Four spinless fermions in a lattice of five wells, in one dimension

Four spinless fermions (ħ = m = 1) move in the continuum between hard walls at x = ±5, in the potential v(x) = −cos(πx). They have the Gaussian repulsion w(r) = exp(−r²). E is the lowest level, and E′ the second level.

Bounds, including those on one-particle levels and Onsager's cost, are rounded outwards (lower ones down, upper ones up). Gaps come from the printed numbers.

The lowest one-particle levels are:
orbital | free wavenumber | energy to first order in v | certified at least
1 | (1/10)π | 0.049 + 0 | −0.055
2 | (1/5)π | 0.197 + 0 | 0.080
3 | (3/10)π | 0.444 + 0 | 0.294
4 | (2/5)π | 0.790 + 0 | 0.554
5 | (1/2)π | 1.234 − 0.500 | 0.709
6 | (3/5)π | 1.777 + 0 | 1.960
7 | (7/10)π | 2.418 + 0 | 2.515
Dropping w gives E ≥ −0.055 + 0.080 + 0.294 + 0.554 = 0.873.

Onsager: w is positive definite, so the four particles with countercharges 0.7, 0.7, 0.7 and 0.7 at −3.75, −1.5, 1.5 and 3.75 have energy ≥ 0, self-terms included. In place of their repulsion, v gains 0.7w(|x + 3.75|) + 0.7w(|x + 1.5|) + 0.7w(|x − 1.5|) + 0.7w(|x − 3.75|), at a cost of ½(4 + 0.7² + 0.7² + 0.7² + 0.7²)w(0) + 0.98w(2.25) + 0.49w(3) + 0.98w(5.25) + 0.49w(7.5) ≤ 2.987. The new levels give E ≥ 0.344 + 0.637 + 0.761 + 1.154 − 2.987 = −0.091, worse than dropping w.

A preliminary trial state gives E ≤ 1.09. Bazley's inequality w ≥ P[P(w + c)⁻¹P]⁻¹P − c holds for any projection P and shift c > 0. If P keeps the orbital products with energy under the cutoff 1.09 + 6c, all others stay at or above 1.09, and a finite matrix gives the bound. Projected singly, the pairs in the orbitals (1,2,3,4), even or odd under exchange, would trade means for harmonic means:
pair | number | ⟨w⟩ | 1/⟨1/(w + 0.05)⟩ − 0.05
(1,2) odd | 1 | 0.178 − 0.159 ≈ 0.019 | 0.005
(1,3) odd | 1 | 0.179 − 0.143 ≈ 0.036 | 0.009
(1,4) odd | 1 | 0.118 − 0.081 ≈ 0.037 | 0.009
(2,3) odd | 1 | 0.140 − 0.103 ≈ 0.037 | 0.009
(2,4) odd | 1 | 0.177 − 0.126 ≈ 0.051 | 0.012
(3,4) odd | 1 | 0.175 − 0.129 ≈ 0.046 | 0.010
First order is about 0.873 + 0.019 + 0.036 + 0.037 + 0.037 + 0.051 + 0.046 ≈ 1.099. The cutoff 1.39 keeps three states and gives 0.944. The best trial state's main configurations in the first eight orbitals have these uncertified weights.
orbitals | energy | in that matrix's lowest state | in the best trial state
(1,2,3,4) | −0.055 + 0.080 + 0.294 + 0.554 = 0.873 | 0.9987 | 0.9815
(1,2,4,5) | −0.055 + 0.080 + 0.554 + 0.709 = 1.288 | 0.0013 | 0.0133
(1,2,5,6) | −0.055 + 0.080 + 0.709 + 1.960 = 2.694 | left out | 0.0008
(1,4,5,6) | −0.055 + 0.554 + 0.709 + 1.960 = 3.168 | left out | 0.0008
(2,3,4,5) | 0.080 + 0.294 + 0.554 + 0.709 = 1.637 | left out | 0.0006
(1,2,4,7) | −0.055 + 0.080 + 0.554 + 2.515 = 3.094 | left out | 0.0004
(1,3,5,7) | −0.055 + 0.294 + 0.709 + 2.515 = 3.463 | left out | 0.0004
all others | – | under 0.0005 | 0.0022

Rayleigh–Ritz gives upper bounds, and gaps are relative to w's effect, 0.208.
c | cutoff | states | lower | upper | gap | time
0.05 | 1.39 | 3 | 0.94 | 1.10 | 77% | 30 ms
0.3 | 2.89 | 11 | 1.024 | 1.092 | 33% | 30 ms
0.5 | 4.09 | 29 | 1.057 | 1.085 | 13% | 40 ms
1 | 7.09 | 106 | 1.0754 | 1.0816 | 3.0% | 60 ms
2 | 13.09 | 452 | 1.08036 | 1.08055 | 0.091% | 0.17 s
3 | 19.09 | 1091 | 1.0805154 | 1.0805204 | 0.0024% | 0.63 s
At the fixed cutoff 13.09, c = 0.1 gives 1.07863, c = 1 gives 1.08020, c = 2 gives 1.08036 and c = 2.2 gives only the omitted states' 13.09 − 6 × 2.2 = −0.11. Altogether 1.0805154 ≤ E ≤ 1.0805204.

The same method encloses the other states.
state | bound without w | main orbitals and weight | lower | upper | minus E
second level | 1.028 | (1,2,3,5), 99% | 1.2701698 | 1.2701755 | [0.1896494, 0.1896601]
third level | 1.288 | (1,2,4,5), 98% | 1.5307220 | 1.5307277 | [0.4502016, 0.4502123]

Other repulsions give:
w | E | E′ − E
0.1 exp(−r²) | [0.89680, 0.89681] | [0.15875, 0.15878]
0.25 exp(−r²) | [0.92961, 0.92964] | [0.16367, 0.16374]
0.5 exp(−r²) | [0.98221, 0.98229] | [0.17207, 0.17224]
1.5 exp(−r²) | [1.17040, 1.17063] | [0.20726, 0.20780]